Ground-state bootstrap of three planar rotors with gear-like coupling

The angles φⱼ have period 2π, and nⱼ = −i ∂/∂φⱼ has no cut-off. H = 0.5n₁² + n₂² + n₃² + V, with
  V = −cos φ₂ − 2 cos φ₃ − 4 cos(φ₁ + φ₃) − 4 cos(2φ₂ + φ₃).
Bound the ground energy E₀ on both sides.

Bounds, including derived ones, are rounded outwards (lower ones down, upper ones up). Gaps and growth factors come from the printed numbers.

The ground state is invariant under (φ₁, φ₂, φ₃) → (−φ₁, −φ₂, −φ₃). For an angle θ, write i[H, θ] = 2κm with [θ, m] = i, and V′ = i[m, V]. The stationarity of m sin tθ is the recursion 2κt⟨m cos tθ m⟩ = ⟨V′ sin tθ⟩ − ½κt³⟨cos tθ⟩. For instance, at t = 1:
  θ = φ₁ + φ₃: κ = 1.5, m = (n₁ + 2n₃)/3, V′ = (4 sin φ₃ + 12 sin(φ₁ + φ₃) + 8 sin(2φ₂ + φ₃))/3
    ⟨m cos θ m⟩ = (24 + 8⟨cos φ₁⟩ − 9⟨cos(φ₁ + φ₃)⟩ − 8⟨cos(φ₁ + 2φ₃)⟩ + 16⟨cos(φ₁ − 2φ₂)⟩ − 24⟨cos(2φ₁ + 2φ₃)⟩ − 16⟨cos(φ₁ + 2φ₂ + 2φ₃)⟩)/36
  θ = 2φ₂ + φ₃: κ = 5, m = 0.4n₂ + 0.2n₃, V′ = 0.4 sin φ₂ + 0.4 sin φ₃ + 0.8 sin(φ₁ + φ₃) + 4 sin(2φ₂ + φ₃)
    ⟨m cos θ m⟩ = 0.2 + 0.02⟨cos 2φ₂⟩ + 0.02⟨cos(φ₂ + φ₃)⟩ + 0.04⟨cos(φ₁ − 2φ₂)⟩ − 0.25⟨cos(2φ₂ + φ₃)⟩ − 0.02⟨cos(3φ₂ + φ₃)⟩ − 0.02⟨cos(2φ₂ + 2φ₃)⟩ − 0.04⟨cos(φ₁ + 2φ₂ + 2φ₃)⟩ − 0.2⟨cos(4φ₂ + 2φ₃)⟩

For a real periodic F, H is the local energy ε = (H exp F)/exp F plus a positive form in the operators ∂ⱼ − ∂ⱼF. Take
  F = 0.9 cos φ₂ + 0.6 cos φ₃ + 0.8 cos(φ₁ + φ₃) + 0.4 cos(2φ₂ + φ₃)
  ∂₁F = −0.8 sin(φ₁ + φ₃)
  ∂₂F = −0.9 sin φ₂ − 0.8 sin(2φ₂ + φ₃)
  ∂₃F = −0.6 sin φ₃ − 0.8 sin(φ₁ + φ₃) − 0.4 sin(2φ₂ + φ₃)
  ε = −1.465 − 0.48 cos φ₁ − 0.1 cos φ₂ − 1.4 cos φ₃ − 2.8 cos(φ₁ + φ₃) + 0.165 cos 2φ₂ − 0.72 cos(φ₂ + φ₃) + 0.18 cos 2φ₃ + 0.48 cos(φ₁ + 2φ₃) − 0.32 cos(φ₁ − 2φ₂) − 2 cos(2φ₂ + φ₃) + 0.48 cos(2φ₁ + 2φ₃) + 0.72 cos(3φ₂ + φ₃) + 0.24 cos(2φ₂ + 2φ₃) + 0.32 cos(φ₁ + 2φ₂ + 2φ₃) + 0.4 cos(4φ₂ + 2φ₃)
A sum of squares proves ε ≥ −6.9, so E₀ ≥ −6.9.

At level L, an operator O combines products of up to L of V's exponentials, and of up to L − 1 with one nⱼ. Every state has ⟨O†O⟩ ≥ 0, and the ground state is stationary and has ⟨O†[H, O]⟩ ≥ 0 too. The least and greatest ⟨H⟩ that they allow bound E₀, by exactly checked semidefinite duals. The gap is from the lower bound to the best trial energy, relative to the zero-point energy, E₀ − min V ≈ 5.16.

L | operators | lower, from ⟨O†O⟩ alone | lower | upper | gap | seconds
1 | 12 | −6.38 | −6.24 | none | 0.077 | 0.1
2 | 64 | −5.858 | −5.8462 | −3.18 | 0.0011 | 8

Trial states give E₀ ≤ −5.43 (a product state) and E₀ ≤ −5.8405 (all |nⱼ| ≤ 9). With constraints left out at level 2:

restriction | lower | distance from the best trial energy grows by
only multiples of one term's angle | −5.855 | ×2.5
⟨O†[H, O]⟩ ≥ 0 only at level 1, stationarity kept | −5.856 | ×2.7
no new operator uses 2φ₂ + φ₃ | −5.881 | ×7.1
no new operator uses φ₂ | −5.869 | ×5.0
no new operator uses φ₃ | −5.862 | ×3.8

The constraints bound other means too. The last two columns are uncertified.

mean of | certified at level 2, with ⟨H⟩ ≤ the trial energy | an optimum of ⟨O†O⟩ ≥ 0 at level 1 | product state
cos(φ₁ + φ₃) | [0.7966, 0.8013] | 0.80 | 0.76
cos(2φ₂ + φ₃) | [0.6101, 0.6198] | 0.65 | 0.55
cos φ₂ | [0.850, 0.873] | 0.71 | 0.89
cos φ₃ | [0.8062, 0.8132] | 0.81 | 0.87
n₁² | [0.726, 0.761] | 0.60 | 0.87
n₁n₂ | [−0.078, −0.061] | −0.060 | 0 within 10⁻⁴
n₃² | [0.853, 0.867] | 0.69 | 0.93

O = 0.3 sin φ₂ − sin φ₃ + 0.7 sin(φ₁ + φ₃) − 0.1 sin(2φ₂ + φ₃) has zero mean, ⟨O[H, O]⟩ ≤ 0.375 and ⟨O²⟩ ≥ 0.286, so E₁ − E₀ ≤ 1.312 (diagonalization gives 0.949). Second-order perturbation theory gives −9.43, which is provably too low. The harmonic approximation min V + ½Σω, with min V ≈ −11 and ω ≈ 1.06, 3.49, 6.69, gives −5.38, which is provably too high.